Temple and Lehmann bounds for a donor with a Gaussian central cell in two dimensions, |m| = 1

In the continuum in two dimensions, H = −½∇² + V(r) in atomic units, with V(r) = −1/r − 8e^(−0.25r²). Bound the lowest level E with |m| = 1, using N-term polynomials in r times r^(3/2) e^(−2r) or in r² times r^(3/2) e^(−r²) as reduced radial functions. Errors are relative to the binding energy.

Bounds are rounded outwards (lower ones down, upper ones up), and Temple's parameter ρ is rounded down. Errors and the gap come from the printed numbers.

Temple's bound, E ≥ ⟨H⟩ − σ²/(ρ − ⟨H⟩) with σ² = ⟨H²⟩ − ⟨H⟩², follows from (H − E)(H − ρ) ≥ 0. It needs a ρ above ⟨H⟩ and no higher than the rest of this sector's spectrum. Interval arithmetic shows V + 0.375/r² ≥ −0.1533 + 0.06367648/sinh²(0.56r) − 9.40291968 sech²(0.56r). That Pöschl–Teller potential, a constant plus ½[α²s(s − 1)/sinh²(αr) − α²b(b + 1) sech²(αr)] with α = 0.56, s = 1.31 and b = 7.26, adds ½[−α²(b − s − 2n)²] to that constant for n nodes. It therefore has its second level at −0.1533 + ½[−(0.56·3.95)²] ≈ −2.600, so take ρ = −2.6. For reference, node counting gives −5.6085238 < E < −5.6085237. The tables give the N-term Ritz upper bound, that state's variance and Temple bound, and Lehmann's lower bound. Brackets give errors from the middle of the node count's interval.

For u = r^(3/2) e^(−2r), Hu/u = 2/r − 2 − 8e^(−0.25r²). ⟨1/r⟩ = 4/3 ≈ 1.33333 and ⟨e^(−0.25r²)⟩ ≈ 0.762833, so ⟨H⟩ ≈ −5.43600. The square is 4/r² − 8/r + 4 − 32e^(−0.25r²)/r + 32e^(−0.25r²) + 64e^(−0.5r²), so ⟨H²⟩ ≈ 10.6667 − 10.6667 + 4.0000 − 36.1326 + 24.4107 + 39.3732 ≈ 31.6513 and σ² ≈ 2.1012. Temple subtracts 2.1012/2.8360 ≈ 0.7409.
With u normalized and ru added, the matrices of 1, H and H² are S ≈ [[1, 1], [1, 1.25]], H ≈ [[−5.436, −5.3775], [−5.3775, −5.80136]] and G ≈ [[31.6513, 28.775], [28.775, 30.3278]]. From the unrounded entries, Ritz's equation is λ² + 7.36547λ + 10.4749 ≈ 0. Lehmann's bound, the best Temple bound in the span, is the root below ρ of det(G − ρH − λ(H − ρS)), here λ² − 12.0062λ − 100.656 ≈ 0.
N | Ritz | its σ² | its Temple bound | Lehmann
1 | −5.43 (3.2%) | 2.10 | −6.18 (10%) | −6.18 (10%)
2 | −5.439 (3.0%) | 2.43 | −6.30 (12%) | −5.689 (1.4%)
3 | −5.569 (0.70%) | 0.297 | −5.670 (1.1%) | −5.625 (0.29%)
4 | −5.6036 (0.088%) | 0.183 | −5.665 (1.0%) | −5.625 (0.29%)
6 | −5.6066 (0.034%) | 0.0438 | −5.622 (0.24%) | −5.6106 (0.037%)
8 | −5.608425 (0.0018%) | 0.00969 | −5.6117 (0.057%) | −5.60934 (0.015%)
At N = 8 (1.5 s), the Ritz state's innermost 1% of probability carries 81% of σ², and its outermost 1% carries 2%. The node count's ρ = −2.53 would take Lehmann's bound to −5.60901 (0.0087%).

For u = r^(3/2) e^(−r²), Hu/u = −1/r + 4 − 2r² − 8e^(−0.25r²). ⟨1/r⟩ = √2 √π/2 ≈ 1.253314, ⟨r²⟩ = 1 and ⟨e^(−0.25r²)⟩ = 64/81 ≈ 0.7901235, so ⟨H⟩ ≈ −5.57430. The square is 1/r² − 8/r + 16 + 4r − 16r² + 4r⁴ + 16e^(−0.25r²)/r − 64e^(−0.25r²) + 32r²e^(−0.25r²) + 64e^(−0.5r²), so ⟨H²⟩ ≈ 2.0000 − 10.0265 + 16.0000 + 3.7599 − 16.0000 + 6.0000 + 16.8055 − 50.5679 + 22.4746 + 40.9600 ≈ 31.4056 and σ² ≈ 0.3328. Temple subtracts 0.3328/2.974 ≈ 0.1119.
Adding r²u gives S ≈ [[1, 1], [1, 1.5]], H ≈ [[−5.5743, −5.55864], [−5.55864, −6.66652]] and G ≈ [[31.4056, 31.2313], [31.2313, 34.0729]]. From the unrounded entries, Ritz's equation is λ² + 7.82139λ + 12.5254 ≈ 0. Lehmann's is λ² + 5.15434λ − 3.02044 ≈ 0.
N | Ritz | its σ² | its Temple bound | Lehmann
1 | −5.5743 (0.61%) | 0.333 | −5.687 (1.4%) | −5.687 (1.4%)
2 | −5.5744 (0.61%) | 0.333 | −5.687 (1.4%) | −5.686 (1.4%)
3 | −5.6006 (0.14%) | 0.177 | −5.660 (0.92%) | −5.646 (0.67%)
4 | −5.6023 (0.11%) | 0.160 | −5.656 (0.85%) | −5.645 (0.65%)
6 | −5.6058 (0.049%) | 0.113 | −5.644 (0.63%) | −5.633 (0.44%)
8 | −5.6069 (0.029%) | 0.0893 | −5.637 (0.51%) | −5.629 (0.37%)
At N = 8 (50 ms), the Ritz state's innermost 1% of probability carries 78% of σ², and its outermost 1% carries 3%.

With ρ = −2.6, the tables give at best −5.60934 ≤ E ≤ −5.608425, a gap of 0.016%.